Band minimum with Rashba spin–orbit coupling, in an oblique lattice with plane group p2

A spin-½ particle in the infinite plane has H = p² + 0.6 p₁σy − 0.6 p₂σx + V, where p₁ and p₂ are the components of −i∇ along ∇x and across it (on the side of ∇y), and

V = 0.4 C₁ − 0.4 C₂ − 0.3 C₃
C₁ = cos x
C₂ = cos y
C₃ = cos(x − y)

The coordinates are the phases bᵢ·r of the cell's reciprocal basis, so ∇² = ∂x² + 0.5∂x∂y + 1.5∂y², with energies in units of ħ²b₁²/2m. Reciprocal vectors G = (h, j) have integer entries, and |G|² = h² + 0.5hj + 1.5j². Bound its least energy E₁ over all Bloch vectors. Γ is the point k = 0.

Bounds are rounded outwards (lower ones down, upper ones up), and squared distances are rounded up. Percentages come from the printed numbers.

Term by term V ≥ −(0.4×1 + 0.4×1 + 0.3×1) = −1.1, and subdividing the cell proves V ≥ v = −0.567. First bound E₀, the least energy of p² + V, whose eigenfunction is positive and so fully symmetric.

function | t = p² | mean square
f₁ = 1 | 0 | 1
f₂ = cos x | 1 | 1/2
f₃ = cos y | 1.5 | 1/2
f₄ = cos(x − y) | 2 | 1/2
f₅ = cos(x + y) | 3 | 1/2
f₆ = cos 2x | 4 | 1/2
f₇ = cos(2x − y) | 4.5 | 1/2

C₁f₁ = f₂
C₂f₁ = f₃
C₃f₁ = f₄
Vf₁ = 0.4 f₂ − 0.4 f₃ − 0.3 f₄
C₁f₂ = (1/2) f₁ + (1/2) f₆
C₂f₂ = (1/2) f₄ + (1/2) f₅
C₃f₂ = (1/2) f₃ + (1/2) f₇
Vf₂ = 0.2 f₁ − 0.15 f₃ − 0.2 f₄ − 0.2 f₅ + 0.2 f₆ − 0.15 f₇

Orthogonal to f₁ and f₂, p² + V ≥ t + v ≥ 1.5 − 0.567 = 0.933. So E = −0.147 is a lower bound if the Schur complement of p² + V − E on f₁ and f₂ is nonnegative. Each other function lowers that by at most the product of its couplings over t + v − E, which leaves [[a, b], [b, c]], with
a = 0.147 − 0.08/1.08 − 0.045/1.58 ≥ 0.0444
c = 0.5735 − 0.01125/1.08 − 0.02/1.58 − 0.02/2.58 − 0.02/3.58 − 0.01125/4.08 ≥ 0.5343
|b| = |0.2 − 0.03/1.08 − 0.03/1.58| ≤ 0.1533
As a > 0 and ac ≥ b², E₀ ≥ −0.147. From above, f₁ + u f₂ has energy (0.4 u + 0.5 u²)/(1 + 0.5 u²), and u = −0.37 gives E₀ ≤ −0.074. More functions give −0.1207 ≤ E₀ ≤ −0.1206.

Without V the least energy is min [p² − 0.6 |p|] = −0.09, so E₁ ≥ −0.657. Multiplying the minimizing spinor plane wave by that eigenfunction gives E₁ ≤ E₀ − 0.09 ≤ −0.210. Completing squares, H = (p₁ + 0.3σy)² + (p₂ − 0.3σx)² − 0.18 + V. A gauge field, even a matrix one, can't bring the kinetic energy below that of the spinor's modulus, so this diamagnetic inequality gives E₁ ≥ E₀ − 0.18 ≥ −0.301. Or give a share s of p² to the spin terms and the rest to V, and add the two parts' least energies. These rows include the best of s = 0.1, 0.2, …, 0.9:

s | spin part ≥ | lattice part ≥ | E₁ ≥
0.4 | −0.225 | −0.171 | −0.396
0.6 | −0.150 | −0.215 | −0.365
0.8 | −0.113 | −0.290 | −0.403

V's symmetries, with the spin turned to match, and time reversal leave 1/2 of the zone, a polygon with corners (3/23, −12/23), (−3/23, 12/23), (14/23, −10/23), (9/23, 10/23) and (9/23, −13/23). Keep 78 spinor waves, and use H ≥ p² − 0.6 |p| − 0.567 on the rest, with |p| ≥ |G| − max |k|, in a Schur complement at energy 0.6, to get a lower matrix. Cut the domain into cells, and let μ be the lower matrix's least eigenvalue at k, which is at most the lowest band there. For any point c, μ − |k − c|² is concave in k, so its least value at the corners bounds the whole cell. With rounded entries, eight triangles give E₁ ≥ −0.294:

corners | μ there | c | squared distance to c | least difference
(0, 0), (−3/23, 12/23), (9/23, 10/23) | −0.151, −0.157, −0.152 | (0.13, 0.26) | 0.136, 0.137, 0.137 | −0.294
(3/23, −12/23), (0, 0), (6/23, −1/23) | −0.157, −0.151, −0.219 | (0.21, −0.24) | 0.137, 0.106, 0.066 | −0.294
(3/23, −12/23), (14/23, −10/23), (9/46, −13/46) | −0.157, −0.152, −0.226 | (0.3, −0.36) | 0.082, 0.093, 0.016 | −0.245
(3/23, −12/23), (14/23, −10/23), (9/23, −13/23) | −0.157, −0.152, −0.152 | (0.36, −0.48) | 0.061, 0.071, 0.011 | −0.223
(9/46, −13/46), (14/23, −10/23), (6/23, −1/23) | −0.226, −0.152, −0.219 | (0.35, −0.21) | 0.038, 0.114, 0.043 | −0.266
(6/23, −1/23), (0, 0), (9/23, 10/23) | −0.219, −0.151, −0.152 | (0.27, 0.17) | 0.070, 0.140, 0.136 | −0.291
(6/23, −1/23), (1/2, 0), (9/23, 10/23) | −0.219, −0.186, −0.152 | (0.31, 0.15) | 0.064, 0.056, 0.140 | −0.292
(6/23, −1/23), (14/23, −10/23), (1/2, 0) | −0.219, −0.152, −0.186 | (0.4, −0.19) | 0.042, 0.108, 0.074 | −0.261

Ritz's value at about (0.194, 0.194), found by the bisection below, gives E₁ ≤ −0.229991. The slack is the distance to the best upper bound, as a share of E₀ − E₁ ≈ 0.109. Now bisect the worst cell repeatedly, each half keeping its parent's bound if that is better. Here the corner values and distances aren't rounded.

method | E₁ ≥ | slack | time
diamagnetic | −0.301 | 65% | –
sharing, s = 0.6 | −0.365 | 124% | –
three triangles | −0.564 | 306% | 17 ms
eight triangles | −0.289 | 54% | 69 ms
30 triangles | −0.245 | 14% | 0.3 s
120 triangles | −0.230010 | 0.017% | 1.2 s

So −0.230010 ≤ E₁ ≤ −0.229991. At Γ the band is at least −0.151, so the minimum isn't there. The spin terms gain between 1.21 and 1.22 times what they do without V. At other couplings:

spin–orbit terms times | E₀ − E₁ | without V | a near-best k
0.5 | [0.026, 0.027] | 0.023 | (0.05, −0.12)
1 | [0.109, 0.110] | 0.090 | (0.19, 0.19)
1.5 | [0.271, 0.272] | 0.203 | (0.40, 0.27)